Anticommutation bounds for Ising bonds with mixed axes on a ring of 3 linked tetrahedra

With Pauli matrices X, Y, Z on 12 sites, H is the sum of
−XᵢXⱼ on i–j = 1–2, 1–3, 1–4, 1–12, 2–4, 3–4, 4–5, 5–6, 5–7, 5–8, 6–8, 7–8, 8–9, 9–10, 9–11, 9–12, 10–12, 11–12
−2ZᵢZⱼ on i–j = 2–3, 6–7, 10–11
Bound its lowest eigenvalue E₀.

Bounds, including those on the stars' eigenvalues, are rounded outwards (lower ones down, upper ones up). Percentages come from the printed bounds.

The 21 terms alone give E₀ ≥ −18×1 − 3×2 = −24. If strings P anticommute in pairs, (Σ cP)² = Σ c². Split H into such groups, and add up their minima:
  −X₁X₂ − 2Z₂Z₃ ≥ −√5
  −X₅X₆ − 2Z₆Z₇ ≥ −√5
  −X₉X₁₀ − 2Z₁₀Z₁₁ ≥ −√5
  the 15 terms left, one by one, ≥ −15
So E₀ ≥ −3×√5 − 15×1 ≥ −21.709.

Halving some terms between two groups does better:
  −X₁X₂ − Z₂Z₃ ≥ −√2
  −X₁X₃ − Z₂Z₃ ≥ −√2
  −X₅X₆ − Z₆Z₇ ≥ −√2
  −X₇X₈ − Z₆Z₇ ≥ −√2
  −X₉X₁₀ − Z₁₀Z₁₁ ≥ −√2
  −X₁₀X₁₂ − Z₁₀Z₁₁ ≥ −√2
  the 12 terms left, one by one, ≥ −12
So E₀ ≥ −6×√2 − 12×1 ≥ −20.486.

Or split H into stars, each with half of each of one site's bonds. Their lowest eigenvalues are at least −2 for {1,4,5,8,9,12} and −1.415 for {2,3,6,7,10,11}, so E₀ ≥ −20.49.

From above, take a stabilizer state with X₁X₂ = X₁X₃ = X₁X₄ = X₁X₁₂ = X₄X₅ = X₅X₆ = X₅X₇ = X₅X₈ = X₈X₉ = X₉X₁₀ = X₉X₁₁ = +1. Then X₂X₄ = X₁X₂·X₁X₄ = +1, X₃X₄ = X₁X₃·X₁X₄ = +1, X₆X₈ = X₅X₆·X₅X₈ = +1, X₇X₈ = X₅X₇·X₅X₈ = +1, X₉X₁₂ = X₁X₄·X₁X₁₂·X₄X₅·X₅X₈·X₈X₉ = +1, X₁₀X₁₂ = X₁X₄·X₁X₁₂·X₄X₅·X₅X₈·X₈X₉·X₉X₁₀ = +1 and X₁₁X₁₂ = X₁X₄·X₁X₁₂·X₄X₅·X₅X₈·X₈X₉·X₉X₁₁ = +1. The other 3 terms average 0, as each anticommutes with one of these (Z₂Z₃ with X₁X₂, Z₆Z₇ with X₅X₆, Z₁₀Z₁₁ with X₉X₁₀). So E₀ ≤ −18×1 = −18.

A Lanczos vector on 4096 states certifies E₀ ≤ −19.41640. Relative to that upper bound, the groups are 5.5% off, the stars 5.5% and the stabilizer state 7.3%. A moment bound minimizes ⟨H⟩ requiring only ⟨O†O⟩ ≥ 0, for O in the span of 1 and:
  the 36 single Paulis (11 moments after symmetry): no gain over −24
  the 21 terms, knowing only which anticommute (Lovász): E₀ ≥ −19.41641, <0.001% off
  the terms, with their true products (25 moments): E₀ ≥ −19.41641, <0.001% off
  + all strings on a site or bond (46 moments, 0.1 s): E₀ ≥ −19.41641, <0.001% off
  + products of touching terms (77 moments, 0.2 s): E₀ ≥ −19.41641, <0.001% off
  + products of any two terms (252 moments, 2 s): E₀ ≥ −19.41641, <0.001% off

Uncertified means of each type of term:
term | Lovász | last relaxation | a ground state
XX | 0.929 | 0.929 | 0.929
ZZ | 0.447 | 0.447 | 0.447